The best order of 6 unequal screened charges in a linear harmonic trap

6 classical particles move on the x axis: 2 of kind A (charge q = 1, trap energy x²), 1 of kind B (charge q = 1, trap energy 2x²), 2 of kind C (charge q = 2, trap energy 0.5x²) and 1 of kind D (charge q = 2, trap energy 2x²). A pair at distance r adds qq′ exp(−r)/r. Find the order in the ground state, and enclose its energy E₀.

Bounds, including the cost of other orders, are rounded outwards (lower ones down, upper ones up), and the closest rival's energy down and its slack up. Percentages come from the printed bounds.

Clusters first. Write each trap energy as kx²/2. The k total 14, so Lagrange's identity bounds the trap energy below by Σ_pairs kk′r²/28, and each pair can be minimized alone.
pair | number | energy | best r | minimum
AA | 1 | (1/7)r² + exp(−r)/r | 1.3 | 0.4511
AB | 2 | (2/7)r² + exp(−r)/r | 1.074 | 0.6477
AC | 4 | (1/14)r² + 2 exp(−r)/r | 1.846 | 0.4144
AD | 2 | (2/7)r² + 2 exp(−r)/r | 1.3 | 0.9021
BC | 2 | (1/7)r² + 2 exp(−r)/r | 1.557 | 0.6171
BD | 1 | (4/7)r² + 2 exp(−r)/r | 1.074 | 1.2953
CC | 1 | (1/28)r² + 4 exp(−r)/r | 2.515 | 0.3545
CD | 2 | (1/7)r² + 4 exp(−r)/r | 1.846 | 0.8289
So E₀ ≥ 9.75. The sum of a triple's three such pair energies has the minimum (certified as below) ABA 1.920 (×1), AAC 1.473 (×2), ADA 2.643 (×1), ABC 1.772 (×4), ABD 3.145 (×2), CAC 1.287 (×2), ADC 2.385 (×4), CBC 1.624 (×1), CBD 2.897 (×2), CDC 2.138 (×1). Each pair lies in 4 triples, and dividing the total by 4 gives E₀ ≥ 10.63. The 15 clusters of 4, divided by 6, give 11.79. The 6 clusters of 5, divided by 4, give 12.56.

In a fixed order each pair energy is convex in x′ − x, so it lies above its tangent at trial positions, a constant force qq′ e⁻ʳ(1 + r)/r². The particles then decouple. With G the net force on one from the others, minimizing kx²/2 − Gx gives E ≥ E_trial − Σ (kx − G)²/(2k) for that whole order. Take CABDAC at −2.01, −0.97, −0.36, 0.31, 1.05, 2.09. For each later particle, a row gives the distance, the pair energy and the force on that particle.
C₁ | 1.04, 0.679721, 1.3333 | 1.65, 0.232788, 0.3739 | 2.32, 0.169437, 0.2425 | 3.06, 0.030646, 0.0407 | 4.1, 0.016168, 0.0201
A₂ | 0.61, 0.890739, 2.351 | 1.28, 0.434433, 0.7738 | 2.02, 0.065671, 0.0982 | 3.06, 0.030646, 0.0407
B₃ | 0.67, 1.527488, 3.8073 | 1.41, 0.173151, 0.296 | 2.45, 0.070444, 0.0992
D₄ | 0.74, 1.289497, 3.0321 | 1.78, 0.378962, 0.5919
A₅ | 1.04, 0.679721, 1.3333
particle | G | kx | slack
C₁ | −2.0105 | −2.01 | 1.25×10⁻⁷
A₂ | −1.9304 | −1.94 | 2.30×10⁻⁵
B₃ | −1.4776 | −1.44 | 0.000177
D₄ | 1.1996 | 1.24 | 0.000204
A₅ | 2.1337 | 2.1 | 0.000284
C₆ | 2.0852 | 2.09 | 1.15×10⁻⁵
The rows' pair energies sum to 1.12876 + 1.421489 + 1.771083 + 1.668459 + 0.679721, and the trap adds 6.698900. The minimum for CABDAC is therefore in [13.36771, 13.36842].

trial for CABDAC | lower | upper | gap/E₀
equal spacing 0.8 from −2, matched to the equilibrium | 8.1 | 14.1 | 45%
equilibrium rounded to 0.1 | 13.09 | 13.40 | 2.3%
equilibrium rounded to 0.01 | 13.36771 | 13.36842 | 0.0053%
equilibrium rounded to 0.001 | 13.368259 | 13.368288 | 0.00022%
Measured from the final upper bound, the cluster bounds leave 27%, 20%, 12% and 6.0%.

The closest rival, CAABDC, taken at −2.09, −1.07, −0.49, 0.05, 0.75, 2.01, has the unbalanced forces −0.013, 0.044, 0.007, −0.072, 0.061, −0.026, so it can't go below its energy less its slack, 13.4261 − 0.0021 = 13.424. Certifying all 90 orders (up to reflection) at their equilibria, in interval arithmetic, took 0.1 s. The table has the lowest 14 and the highest two.
rank | order | spacings | E, at least
1 | CABDAC | 1.04, 0.61, 0.67, 0.74, 1.04 | 13.368282
2 | CAABDC | 1.02, 0.58, 0.54, 0.70, 1.25 | 13.4258
3 | CABADC | 1.04, 0.60, 0.52, 0.69, 1.24 | 13.610
4 | CAADBC | 1.02, 0.58, 0.67, 0.67, 1.11 | 13.992
5 | CADABC | 1.03, 0.73, 0.66, 0.52, 1.09 | 14.052
6 | CBAADC | 1.09, 0.51, 0.51, 0.68, 1.24 | 14.308
7 | ADBACC | 0.81, 0.68, 0.55, 0.81, 1.13 | 14.97
8 | AABDCC | 0.64, 0.57, 0.67, 1.00, 1.14 | 15.03
9 | AADBCC | 0.63, 0.70, 0.67, 0.85, 1.15 | 15.12
10 | ADABCC | 0.80, 0.67, 0.52, 0.83, 1.14 | 15.27
11 | CCABAD | 1.13, 0.80, 0.54, 0.52, 0.71 | 15.31
12 | ABDACC | 0.68, 0.66, 0.69, 0.81, 1.12 | 15.41
13 | CCAABD | 1.12, 0.80, 0.53, 0.51, 0.74 | 15.46
14 | ACBDAC | 0.73, 0.76, 0.67, 0.74, 1.03 | 15.54
89 | ADCCAB | 0.75, 0.74, 0.75, 0.58, 0.47 | 23.15
90 | BACCAD | 0.47, 0.58, 0.75, 0.59, 0.65 | 23.55
The first equilibrium's energy is at most 13.368283. So 13.368282 ≤ E₀ ≤ 13.368283, and the ground state is CABDAC. Any inequivalent order costs at least 0.057 more, about 0.43% of E₀.